Smearing bounds for a quantum plasma of four species

Point charges Z fill space on a rigid background of charge density −3/(4πr_s³), with Coulomb forces, in Hartree units. We bound the ground-state energy per particle, ε, at r_s = 0.02, 0.3, 1.5 and 8.

Species | Fixed share | Z | Mass | Statistics
A | 0.1 | 1 | 1 | Fermi, two flavours
B | 0.1 | 3 | 3 | Fermi, two flavours
C | 0.6 | 4 | 4 | Bose
D | 0.2 | 5 | 8 | Fermi, four flavours

Bounds are rounded outwards (lower ones down, upper ones up), and each species' trial energy is rounded up. Gaps come from the printed numbers.

Following Lieb and Narnhofer, smear each charge over a radius R, with a share Q(y) of it within yR. By Newton's theorem that lowers the repulsion, and with the self-energies Z²α/R added the electrostatic energy is positive. Here α = (1 + ∫₀¹Q²/y² dy)/2. The background costs ZβR²/(2r_s³) more, with β = ∫₀¹y² dQ. The best R = r_s∛(Zα/β) bounds the potential energy by −cZ^(5/3)/r_s, where c = (3/2)∛(α²β).

(a) The density ∝ (1 + 3y)(1 − y⁵) has Q = (8/15)y³ + (6/5)y⁴ − (1/5)y⁸ − (8/15)y⁹, so Q²/y² = (64/225)y⁴ + (32/25)y⁵ + (36/25)y⁶ − (16/75)y⁹ − (236/225)y¹⁰ − (32/25)y¹¹ + (1/25)y¹⁴ + (16/75)y¹⁵ + (64/225)y¹⁶. Then 2α = 1 + 64/1125 + 16/75 + 36/175 − 8/375 − 236/2475 − 8/75 + 1/375 + 1/75 + 64/3825 = 630929/490875, and β = 8/25 + 4/5 − 4/25 − 24/55 = 144/275. So ∛(α/β) = 1.071 and c ≤ 0.9004.

(b) The density ∝ y²(1 + y)(1 − y⁶) has Q = (132/127)y⁵ + (110/127)y⁶ − (60/127)y¹¹ − (55/127)y¹², so Q²/y² = (17424/16129)y⁸ + (29040/16129)y⁹ + (12100/16129)y¹⁰ − (15840/16129)y¹⁴ − (27720/16129)y¹⁵ − (12100/16129)y¹⁶ + (3600/16129)y²⁰ + (6600/16129)y²¹ + (3025/16129)y²². Then 2α = 1 + 1936/16129 + 2904/16129 + 1100/16129 − 1056/16129 − 3465/32258 − 12100/274193 + 1200/112903 + 300/16129 + 3025/370967 = 104945807/88290146, and β = 660/889 + 165/254 − 660/1651 − 330/889 = 14355/23114. So ∛(α/β) = 0.9854 and c ≤ 0.9047.

(c) The density ∝ (1 + 4y³) has Q = (1/3)y³ + (2/3)y⁶, so Q²/y² = (1/9)y⁴ + (4/9)y⁷ + (4/9)y¹⁰. Then 2α = 1 + 1/45 + 1/18 + 4/99 = 123/110, and β = 1/5 + 1/2 = 7/10. So ∛(α/β) = 0.9278 and c ≤ 0.9039.

The uniform ball has α = β = 3/5 and c = 9/10, the best of these. Here ⟨Z^(5/3)⟩ = 0.1 + 0.1 × 6.24025 + 0.6 × 10.0794 + 0.2 × 14.6201 = 9.69569, which one radius for all would raise to ∛(⟨Z²⟩²⟨Z⟩) = ∛(15.6² × 3.8) = 9.74266. Ideal Fermi seas bound the kinetic energy by (0.1 × 0.0977583 + 0.1 × 0.0325861 + 0.2 × 0.0122198)/r_s² = 0.0154784/r_s². From above, fermions take the best of a Fermi sea, a polarized one and a polarized determinant of Gaussians on a bcc lattice while bosons take a Bogoliubov state or a bcc crystal of Gaussians. The species are either mixed but independent, or apart in neutral domains, and the table has each one's energy per particle.

r_s | 0.02 | 0.3 | 1.5 | 8
ε ≥, uniform balls of one radius | −399.8 | −29.06 | −5.839 | −1.096
ε ≥, (a) | −397.9 | −28.93 | −5.814 | −1.092
ε ≥, (b) | −399.9 | −29.07 | −5.841 | −1.097
ε ≥, (c) | −399.6 | −29.05 | −5.836 | −1.096
ε ≥, uniform balls with R ∝ ∛Z | −397.7 | −28.92 | −5.811 | −1.091
A mixed | 237.6 (sea) | 0.64 (sea) | −0.047 (sea) | −0.022 (crystal)
B mixed | 20.2 (sea) | −5.42 (crystal) | −1.369 (crystal) | −0.281 (crystal)
C mixed | −137.8 (Bogoliubov) | −18.56 (crystal) | −4.516 (crystal) | −0.915 (crystal)
D mixed | −206.4 (crystal) | −24.26 (crystal) | −5.264 (crystal) | −1.020 (crystal)
ε ≤, mixed | −98.1 | −16.46 | −3.904 | −0.783
A apart | 2739.5 (sea) | 10.76 (sea) | 0.186 (sea) | −0.045 (crystal)
B apart | 299.8 (sea) | −9.57 (crystal) | −2.909 (crystal) | −0.632 (crystal)
C apart | −158.8 (Bogoliubov) | −20.96 (crystal) | −5.201 (crystal) | −1.062 (crystal)
D apart | −234.5 (polarized) | −36.43 (crystal) | −8.086 (crystal) | −1.584 (crystal)
ε ≤, apart | 161.8 | −19.74 | −5.010 | −1.021
best gap/(0.9⟨Z^(5/3)⟩/r_s) | 69% | 32% | 14% | 6.4%